Supersymmetric fermions on a graph of seven sites and twelve bonds

Spinless fermions may not occupy both ends of a bond, and the bonds are 1–2, 1–3, 1–4, 1–5, 2–5, 2–6, 3–4, 3–5, 3–7, 4–5, 4–7, 6–7. Pᵢ projects on the states with all neighbours of i empty, and H = Σᵢ λᵢ²Pᵢ + Σ λᵢλⱼ(Pᵢc†ᵢcⱼPⱼ + h.c.), the second sum over bonds. Find the lowest eigenvalue E₀, and the particle numbers N at which it occurs, for
  (a) λ = (1, 1, 1, 1, 1, 1, 1)
  (b) λ = (2, 1, 2, 2, 2, 3, 1)
  (c) λ = (1, 3, 1, 1, 1, 1, 3)
  (d) λ = (1, 2, 1, 1, 1, 2, 2)

(a) Q = Σ λᵢcᵢPᵢ has Q² = 0 and QQ† + Q†Q = H. So H ≥ 0, and Q pairs every state of positive energy with one of the other parity. Counting configurations by N gives Witten's index 1 − 7 + 9 = 3, so E₀ = 0. With kets listing the occupied sites, created in ascending order, Q|i⟩ = λᵢ|∅⟩ and
  Q|16⟩ = −|1⟩ + |6⟩; Q|17⟩ = −|1⟩ + |7⟩; Q|23⟩ = −|2⟩ + |3⟩; Q|24⟩ = −|2⟩ + |4⟩; Q|27⟩ = −|2⟩ + |7⟩; Q|36⟩ = −|3⟩ + |6⟩; Q|46⟩ = −|4⟩ + |6⟩; Q|56⟩ = −|5⟩ + |6⟩; Q|57⟩ = −|5⟩ + |7⟩
On N = 1 to 2, Q has the ranks 1, 6, whatever the λ, as rescaling each ket by the product of its λᵢ shows. A sector has as many zero-energy states as configurations, minus the ranks of Q into it and out of it. At N = 2 the number of zero-energy states is 9 − 6 = 3, such as |16⟩ − |17⟩ − |56⟩ + |57⟩. On that state Q gives the coefficients −1 + 1 on |1⟩, 1 − 1 on |5⟩, 1 − 1 on |6⟩, −1 + 1 on |7⟩, and Q† finds no free site. All these sums vanish. So E₀ = 0, and it occurs only at N = 2.

(b) Now
  Q|16⟩ = −3|1⟩ + 2|6⟩; Q|17⟩ = −|1⟩ + 2|7⟩; Q|23⟩ = −2|2⟩ + |3⟩; Q|24⟩ = −2|2⟩ + |4⟩; Q|27⟩ = −|2⟩ + |7⟩; Q|36⟩ = −3|3⟩ + 2|6⟩; Q|46⟩ = −3|4⟩ + 2|6⟩; Q|56⟩ = −3|5⟩ + 2|6⟩; Q|57⟩ = −|5⟩ + 2|7⟩
On N = 1 to 2, Q has the ranks 1, 6. At N = 2 the number of zero-energy states is 9 − 6 = 3, such as |16⟩ − 3|17⟩ − |56⟩ + 3|57⟩. On that state Q gives the coefficients −3 + 3 on |1⟩, 3 − 3 on |5⟩, 2 − 2 on |6⟩, −6 + 6 on |7⟩, and Q† finds no free site. All these sums vanish. So E₀ = 0, and it occurs only at N = 2.

(c) Now
  Q|16⟩ = −|1⟩ + |6⟩; Q|17⟩ = −3|1⟩ + |7⟩; Q|23⟩ = −|2⟩ + 3|3⟩; Q|24⟩ = −|2⟩ + 3|4⟩; Q|27⟩ = −3|2⟩ + 3|7⟩; Q|36⟩ = −|3⟩ + |6⟩; Q|46⟩ = −|4⟩ + |6⟩; Q|56⟩ = −|5⟩ + |6⟩; Q|57⟩ = −3|5⟩ + |7⟩
On N = 1 to 2, Q has the ranks 1, 6. At N = 2 the number of zero-energy states is 9 − 6 = 3, such as 3|16⟩ − |17⟩ − 3|56⟩ + |57⟩. On that state Q gives the coefficients −3 + 3 on |1⟩, 3 − 3 on |5⟩, 3 − 3 on |6⟩, −1 + 1 on |7⟩, and Q† finds no free site. All these sums vanish. So E₀ = 0, and it occurs only at N = 2.

(d) Now
  Q|16⟩ = −2|1⟩ + |6⟩; Q|17⟩ = −2|1⟩ + |7⟩; Q|23⟩ = −|2⟩ + 2|3⟩; Q|24⟩ = −|2⟩ + 2|4⟩; Q|27⟩ = −2|2⟩ + 2|7⟩; Q|36⟩ = −2|3⟩ + |6⟩; Q|46⟩ = −2|4⟩ + |6⟩; Q|56⟩ = −2|5⟩ + |6⟩; Q|57⟩ = −2|5⟩ + |7⟩
On N = 1 to 2, Q has the ranks 1, 6. At N = 2 the number of zero-energy states is 9 − 6 = 3, such as |16⟩ − |17⟩ − |56⟩ + |57⟩. On that state Q gives the coefficients −2 + 2 on |1⟩, 2 − 2 on |5⟩, 1 − 1 on |6⟩, −1 + 1 on |7⟩, and Q† finds no free site. All these sums vanish. So E₀ = 0, and it occurs only at N = 2.